Periodic minorants for the fluxonium potential 0.5φ² + 6 cos φ − 0.6 cos 2φ

A Josephson junction shunted by an inductor, at half a flux quantum, has H = 4n² + V in units of its charging energy, with V = 0.5φ² + 6 cos φ − 0.6 cos 2φ. Here n = −i d/dφ, and φ runs over the whole line. Bound the two lowest levels, E₀ and E₁.

Bounds, including those on π² and E₁ − E₀, are rounded outwards (lower ones down, upper ones up). Gaps come from the printed numbers.

Replacing the cosines by −6.6 leaves an oscillator of frequency √8, so E₀ ≥ −5.19 and E₁ ≥ −2.36. To do better, take a whole number M, put z = cos(φ/M), and keep the first J of the positive terms in φ² = M²[2(1 − z) + (1/3)(1 − z)² + (4/45)(1 − z)³ + …], for |φ| ≤ πM. Neumann cuts at ±πM only lower the levels, so in each parity the lesser of the inner level and the least V outside is a lower bound. With M = 2, V > 13 outside, as π² > 9.8, and J = 1 gives V ≥ −4.8z⁴ + 16.8z² − 4z − 2.6 inside. The inner problem's lowest even and odd states ψ have the sign of a factor G, so μₜ = ∫zᵗGψ dφ are moments of a positive measure (Handy and Bessis). Write (H − E)Gh(z) = GR, with primes for d/dz. Then ∫GRψ dφ = 0 is their recursion.
For E₀, with G = 1 and μ₀ = 1:
  R = (z² − 1)h″ + zh′ + (−4.8z⁴ + 16.8z² − 4z − 2.6 − E)h
  −4.8μₜ₊₄ + 16.8μₜ₊₂ − 4μₜ₊₁ + [0.2(5t² − 13) − E]μₜ − t(t − 1)μₜ₋₂ = 0
  μ₄ = (−13 − 5E − 20μ₁ + 84μ₂)/24
  μ₅ = (−8μ₁ − 5Eμ₁ − 20μ₂ + 84μ₃)/24
  μ₆ = (−111 − 35E − 140μ₁ + 602μ₂ − 10Eμ₂ − 40μ₃)/48
At E = 0.5,
  h = −z⁶ + z⁵ + 3z⁴ − 2.3z³ − 4.36z² + 1.54z + 2.794
  h′ = −6z⁵ + 5z⁴ + 12z³ − 6.9z² − 8.72z + 1.54
  h″ = −30z⁴ + 20z³ + 36z² − 13.8z − 8.72
  R = 4.8z¹⁰ − 4.8z⁹ − 31.2z⁸ + 31.84z⁷ + 34.428z⁶ − 36.132z⁵ − 8.7592z⁴ + 9.742z³ + 0.8552z² − 0.61z + 0.0586
R is positive for −1 < z < 1, with minimum 0.0089 at z ≈ 0.765. As h > 0 too, the local energy E + R/h exceeds E, and E₀ > 0.5 (Barta).
For E₁, with G = sin(φ/4) and μ₀ = 1:
  R = (z² − 1)h″ + (2z + 1)h′ + (−4.8z⁴ + 16.8z² − 4z − 2.35 − E)h
  −4.8μₜ₊₄ + 16.8μₜ₊₂ − 4μₜ₊₁ + [0.05(20t² + 20t − 47) − E]μₜ + tμₜ₋₁ − t(t − 1)μₜ₋₂ = 0
  μ₄ = (−47 − 20E − 80μ₁ + 336μ₂)/96
  μ₅ = (20 − 7μ₁ − 20Eμ₁ − 80μ₂ + 336μ₃)/96
  μ₆ = (−409 − 140E − 480μ₁ + 2498μ₂ − 40Eμ₂ − 160μ₃)/192
At E = 0.6,
  h = −z⁶ + 50z⁵ + 44z⁴ − 120z³ − 103z² + 114z + 108
  h′ = −6z⁵ + 250z⁴ + 176z³ − 360z² − 206z + 114
  h″ = −30z⁴ + 1000z³ + 528z² − 720z − 206
  R = 4.8z¹⁰ − 240z⁹ − 228z⁸ + 1420z⁷ + 994.55z⁶ − 1392.7z⁵ − 738.6z⁴ + 417.2z³ + 156.25z² − 26.3z + 1.4
R is positive for −1 < z < 1, with minimum 0.45 at z ≈ 0.0688. Also h > 0, so E₁ > 0.6.

The table has the best bounds found for other M and J too, each with an exactly checked h. Diagonalization guides the choice of M, E and the highest moment, and the times leave out the lower orders run first. The gap is from E₀'s lower bound to its best upper bound, which is given below, relative to E₁ − E₀ ≈ 0.176.

M | J | highest moment in either parity | E₀ ≥ | E₁ ≥ | gap | seconds
2 | 1 | 12 | 0.59 | 0.70 | 4.1 | 0.2
2 | 2 | 16 | 1.09 | 1.24 | 1.3 | 0.3
3 | 1 | 20 | 1.00 | 1.14 | 1.8 | 0.4
3 | 3 | 24 | 1.3007 | 1.475 | 0.055 | 0.6
4 | 4 | 40 | 1.31005 | 1.48643 | 0.0017 | 2
5 | 8 | 48 | 1.310347911 | 1.486777785 | 1.9×10⁻⁷ | 5

For M = 3 and J = 3 the potential is −19.2z⁶ + 28.8z⁴ + 23.6z³ − 8.1z² − 31.2z + 11.5. Moments up to z⁸, z¹², z¹⁶, z²⁰ and z²⁴ give E₀ ≥ −1.9, 1.03, 1.268, 1.299 and 1.3007.

From above, a Gaussian of variance v, and φ times it, have the energies
  1/v + 0.5v + 6 exp(−0.5v) − 0.6 exp(−2v)
  3/v + 1.5v + 6(1 − v) exp(−0.5v) − 0.6(1 − 4v) exp(−2v)

oscillator states of each parity | v | E₀ ≤ | E₁ ≤
1 | 3 | 3.18 | 2.84
4 | 1 | 1.327 | 1.4896
12 | 0.7 | 1.310347957 | 1.486777822
45 | 0.6 | 1.310347945 | 1.486777821

So the best bounds put the transition energy E₁ − E₀ in [0.17642984, 0.17642991].